The ground-state spin of Mn₅Cr₂ as a polyhedron of 2 triangles and 4 quadrilaterals

Sites 1, 2 are Cr³⁺ (s = 3/2); sites 3…7 are Mn²⁺ (s = 5/2). H = Σ J Sᵢ·Sⱼ over 11 bonds (model values, cm⁻¹):
J = 10 on 1–2
J = 4 on 1–4, 1–6, 2–3, 2–6
J = 2 on 3–4, 5–6, 6–7
J = 1 on 3–7, 4–5, 5–7
Without diagonalizing, which total spin from 1/2 to 31/2 has the least energy E(S)? M is the total Sᶻ.

Bounds are rounded outwards (lower ones down, upper ones up) unless marked “about”. Differences and the percentage come from the printed bounds.

Lieb–Mattis fails on the loop 1–2–6–1, with its 3 antiferromagnetic bonds. A best collinear state turns 2, 4, 6 down and frustrates 2–6, 3–7, 5–7, for an energy −138.75 + 2×27.5 = −83.75 and |M| = 5/2.

S(A) sums the spins on the sites A, and a ⊗ b → c gives the sizes of two spins and of their sum. In a coupled state Sᵢ acts as gᵢS(A) (projection theorem), with g = 1 at first. Joining A to B adds the energy K times the product S(A)·S(B), where K = Σ J gᵢgⱼ over the bonds between them:
  Align S(1,3) to 4: g = 3/8 for s = 3/2 and 5/8 for s = 5/2.
  S(1,3) with S₂, 4 ⊗ 3/2 → 5/2: product (8.75 − 20 − 3.75)/2 = −7.5, K = 10×(3/8) + 4×(5/8) = 6.25, energy −46.875; g scales by (20 − 7.5)/8.75 = 10/7 and −3/7.
  S(1,2,3) with S₅, 5/2 ⊗ 5/2 → 5: product (30 − 8.75 − 8.75)/2 = 6.25, K = 0, energy 0; g scales by 1/2 and 1/2.
  S(1,2,3,5) with S₄, 5 ⊗ 5/2 → 5/2: product (8.75 − 30 − 8.75)/2 = −15, K = 4×(15/56) + 2×(25/56) + 1×(1/2) = 69/28, energy −1035/28; g scales by (30 − 15)/8.75 = 12/7 and −5/7.
  S(1…5) with S₇, 5/2 ⊗ 5/2 → 3: product (12 − 8.75 − 8.75)/2 = −2.75, K = 1×(75/98) + 1×(6/7) = 159/98, energy −1749/392; g scales by 1/2 and 1/2.
  S(1…5,7) with S₆, 3 ⊗ 5/2 → 1/2: product (0.75 − 12 − 8.75)/2 = −10, K = 4×(45/196) + 4×(−9/49) + 2×(3/7) + 2×(1/2) = 100/49, energy −1000/49.
So min E ≤ −46.875 − 1035/28 − 1749/392 − 1000/49 < −108.70, with S = 1/2. A matrix-product state certifies E(1/2) ≤ −117.25. Any sector with a lower bound above that is out.

Split H − 10M into solvable pieces, whose minima add up to a lower bound. M′ is a piece's own M:
  S₃·S₇ − 3M′ is least at 5/2 ⊗ 5/2 → 2: −5.75 − 3×2 = −11.75; likewise S₄·S₅
  −S₅·S₇ is least at 5/2 ⊗ 5/2 → 5: −6.25
  2 S₁·S(2,4) is least at 3/2 ⊗ 4 → 5/2: 2×(−7.5) = −15; likewise S₂·S(1,3)
  2 S(1,2,6)² − 3M′ is least at spin 1/2: 2×0.75 − 3×(1/2) = 0
  S(5,6,7)² − 7M′ is least at spin 5/2: 8.75 − 7×(5/2) = −8.75
  2 S(1,3)·S(2,4) − 7M′ is least at 4 ⊗ 4 → 3: 2×(−14) − 7×3 = −49
Bonds in several pieces get their full J: 4 + 3×2 = 10 on 1–2; 2×2 = 4 on 1–4; 2 − 1 = 1 on 5–7 (and bonds equivalent by symmetry). The pieces' fields total 7 + 3 = 10 on every site. Subtract the squares' s(s+1) terms, 58.75. The sum is −2×11.75 − 6.25 − 2×15 − 8.75 − 49 − 58.75 = −176.25, so at M = S, E(S) ≥ −176.25 + 10S. That reaches −117.25 at S ≈ 5.90, and excludes S ≥ 13/2.

A moment bound minimizes ⟨H⟩ requiring only ⟨O†O⟩ ≥ 0 for spin polynomials O of a given degree (at degree 3, scalars and vectors on connected sites), and that S² acts as S(S+1) in the moments used. Optimality adds two facts about a sector's lowest state: ⟨[H, Sᵢ·Sⱼ×Sₖ]⟩ = 0, and ⟨[O, [H, O]]⟩ ≥ 0 for O = Σ c Sᵢ·Sⱼ. Certified bounds on E(S) (costs are for S = 1/2), with a dash where one wasn't run:
S | multiplets | degree 1 (12 moments, <0.1 s) ≥ | degree 2 (135, <0.1 s) ≥ | + optimality (135, 0.1 s) ≥ | + degree 3 (755, 0.7 s) ≥ | trial ≤
1/2 | 600 | −145.65 | −118.70 | −118.34 | −117.31 | −117.25
3/2 | 1114 | −144.79 | −117.91 | −117.52 | −116.40 | −116.30
5/2 | 1476 | −142.02 | −115.34 | – | – | –
7/2 | 1650 | −137.09 | −110.75 | – | – | –
9/2 | 1640 | −130.26 | −104.24 | – | – | –
11/2 | 1480 | −121.88 | −96.04 | – | – | –
The spins not listed are already excluded.

Degree 1 removes none; degree 2 removes S = 5/2 to 11/2; optimality removes none; degree 3 removes S = 3/2. E(1/2) is enclosed to 0.06 cm⁻¹ (0.051% of 117.25). So the ground state has S = 1/2, and not the collinear 5/2. The lowest level of another spin lies between −116.4 + 117.25 = 0.85 and −116.3 + 117.31 = 1.01 cm⁻¹ higher. In H − hM, no higher spin crosses before h = 0.85 cm⁻¹, about 0.91 T at g = 2 (0.9337 cm⁻¹ per tesla).

Uncertified, symmetrized ⟨Sᵢ·Sⱼ⟩ at S = 1/2 in the last relaxation (trial state in brackets), for one bond of each symmetry class: −2.57 (−2.57) on 1–2, −4.34 (−4.35) on 1–4, −1.16 (−1.15) on 1–6, −6.76 (−6.76) on 3–4, −6.03 (−6.03) on 3–7, −5.15 (−5.15) on 5–6, −1.39 (−1.37) on 5–7.